Delsarte–Yudin bounds for 28 particles on the sphere S⁴ with the flat-topped repulsion exp(−(r/1.2)⁴)

N = 28 classical particles lie on the unit sphere in ℝ⁵, and r is the chord between two. The energy E sums exp(−(r/1.2)⁴) over all 378 pairs, and E₀ is its minimum. Particles may coincide.

Bounds are rounded outwards (lower ones down, upper ones up). Gaps and the slack on the trial come from the printed bounds, and shares of the slack are rounded so that they add up.

Write exp(−(r/1.2)⁴) as f(t), with t = x·y = 1 − r²/2. The zonal polynomials of S⁴ are P₁ = t, P₂ = (5t² − 1)/4, P₃ = (7t³ − 3t)/4, P₄ = (21t⁴ − 14t² + 1)/8, P₅ = (33t⁵ − 30t³ + 5t)/8, … By the addition theorem, each structure factor S_k = 1 + (1/14) Σ_pairs P_k(t) is a sum of squares. For h = Σ c_k P_k,
E = 392 c₀ − 14 h(1) + Σ_pairs (f − h) + 14 Σ_(k≥1) c_k S_k,
so E₀ ≥ 392 c₀ − 14 h(1) if h ≤ f and c₁, c₂, … ≥ 0. Numerically f = 0.265 + 0.587 P₁ + 0.390 P₂ − 0.0344 P₃ − 0.169 P₄ − 0.0681 P₅ + 0.0123 P₆ + … The negative P₃ term rules out h = f.

Linear programs find h, and interval arithmetic proves h ≤ f. The dual optimum (uncertified) gives a particle w partners at each contact point t, and its first negative S_k shows the least degree worth trying next.
degree | t (w) with w ≥ 0.01 | f(t) | lower bound | next S_k ≤ −0.002 (k ≤ 20) | seconds
1 | −0.037 (27) | 0.126 | 47.4 | S₂ = −5.7 | 0.04
2 | −1 (1.9), −0.075 (22.5), 1 (2.6) | 0.0004, 0.108, 1 | 70.089 | – | 0.02

The best of 300 descents puts the particles on 10 sites, to within r = 0.02: 8 sites holding 3 and 2 sites holding 2. Pairs of sites lie at t = −0.998 (×2), −0.996 (×3), −0.056 (×1), −0.032 (×12), −0.003 (×2), 0.002 (×12), 0.034 (×12), 0.061 (×1). Its S_k start 0.0051, 0.050, 0.17, 8.3, 0.12, 3.8. Its verified energy gives 70.089 ≤ E₀ ≤ 71.085. Random positions average 100.08, so the correlation energy (the amount that the upper bound saves) is 29.00. Relative to the correlation energy, the gap is 82% at degree 1 and 3.4% at 2.

A short certificate is exactly
h = 0.21449 + 0.4998 P₁ + 0.2857 P₂,
with h ≤ f proved on 11 subintervals. It has h(1) = 0.99999 against f(1) = 1, so E₀ ≥ 70.08. Its slack on the trial is 1.01. From unrounded values, the S_k supply 23.6% of that, including S₁ (3.6%) and S₂ (20.0%). The table shares out the rest, assigning the trial's pairs to the nearest local minimum of f − h.
t | P₁, P₂ | f | h | pairs | share of slack
−1 | −1, 1 | 0.00045 | 0.00039 | 39 | 3.1%
−0.075 | −0.075, −0.243 | 0.10761 | 0.10759 | 313 | 73.3%
1 | 1, 1 | 1.00000 | 0.99999 | 26 | under 0.1%

The same h gives E₀ ≥ 0.107245N² − 0.499995N for every N.
N | lower | trial's sites × occupancy | upper
26 | 59.497 | 6×3 + 4×2 | 60.458
27 | 64.68 | 7×3 + 3×2 | 65.70
28 | 70.08 | 8×3 + 2×2 | 71.085
29 | 75.693 | 9×3 + 1×2 | 76.629
30 | 81.52 | 1×4 + 8×3 + 1×2 | 82.56

Must particles come close? If all pairs have r ≥ r₀, h ≤ f is only needed there, and degree 20 gives E ≥ 70.307 for r₀ = 0.1, E ≥ 71.009 for r₀ = 0.2 and E ≥ 72.12 for r₀ = 0.3. The last exceeds the upper bound, so every ground state has a pair with r < 0.3.